Ground state of 22 particles with the Riesz repulsion 1/r² on a ring torus

22 identical classical particles lie on the torus (ρ − 1.5)² + z² = 1 (ρ is the distance from the z axis). Each of the 231 pairs adds v = 1/r², with r the straight-line distance. Enclose the lowest energy E₀ over all configurations.

Bounds are rounded outwards (lower ones down, upper ones up). Gaps come from the printed bounds.

The tangent in r² at r = 3.62 gives v ≥ 0.15262 − 0.0058233r² (rounded outwards). All points lie in a ball of squared radius 6.25, so Σ_pairs r² ≤ 3025, and E₀ ≥ 17.6. A regular 22-gon at ρ = 2.5 has the distances 0.712, 1.409, 2.077, 2.703, 3.274, 3.779, 4.206, 4.548, 4.797, 4.949, 5. Unrounded, they give v = 1.975, 0.5039, 0.2318, 0.1368, 0.09327, 0.07003, 0.05652, 0.04834, 0.04345, 0.04083, 0.04000, so E₀ ≤ 70.9.

The best of 600 numerical descents (point group C2), with its particles grouped by place on the meridian, and with distances and energies from the unrounded positions:
particles | ρ | z | azimuths φ (°) | nearest r | Σv within
22 | 1.53 to 2.5 | −1 to 1 | 0 9 23 53 56 86 90 114 120 151 157 181 185 215 218 249 262 271 284 314 317 347 | 1.44 to 1.5 | 38.950
The total, verified and rounded up, gives E₀ ≤ 38.950.

Let K(x, x′) = Σ_m K_m(s, s′) cos m(φ − φ′), s being the place on the meridian. If each K_m is a positive semidefinite form in a few functions of s, then Σ_ij K, with i = j included, is a sum of squares. Subtracting it and sharing the one-body terms among the pairs gives E₀ ≥ 231 min [v − 2K(x, x′) + W(x) + W(x′)] with W = −K(x, x)/21. With functions adapted to the trial configuration above, a semidefinite program picks K at sampled positions, and the minimum is then bounded rigorously on small cells that cover all positions. Its dual, the relaxed optimum, is a pair distribution that no configuration need have. The table gives its (uncertified) particle count and mean z. Gaps are relative to 22a|v′(a)| = 20.1, with a = 1.48 the median nearest distance.
functions for m = 0, 1, … | relaxed optimum | lower bound | gap | seconds
4 2 2 1 | 22 at −0.01 | 30.85 | 40% | 5.0
6 3 3 2 1 1 | 22 at ≈0 | 35.82 | 16% | 6.5
8 6 5 4 3 2 1 1 | 22 at ≈0 | 38.518 | 2.1% | 7.1
10 9 8 7 5 5 4 3 2 2 1 | 22 at ≈0 | 38.862 | 0.44% | 14
13 12 11 10 9 7 7 6 5 4 3 3 2 1 1 | 22 at ≈0 | 38.872 | 0.39% | 23

Of the best kernel's gap of 0.078 (with shares from unrounded values), 12% is the trial's Σ_ij K, led by m = 2 (5%). Passing from sampled positions to whole cells loses 38%, and the rest is pairs above the minimum.

In all, 38.872 ≤ E₀ ≤ 38.950, a gap of 0.39% against the tangent's 106%.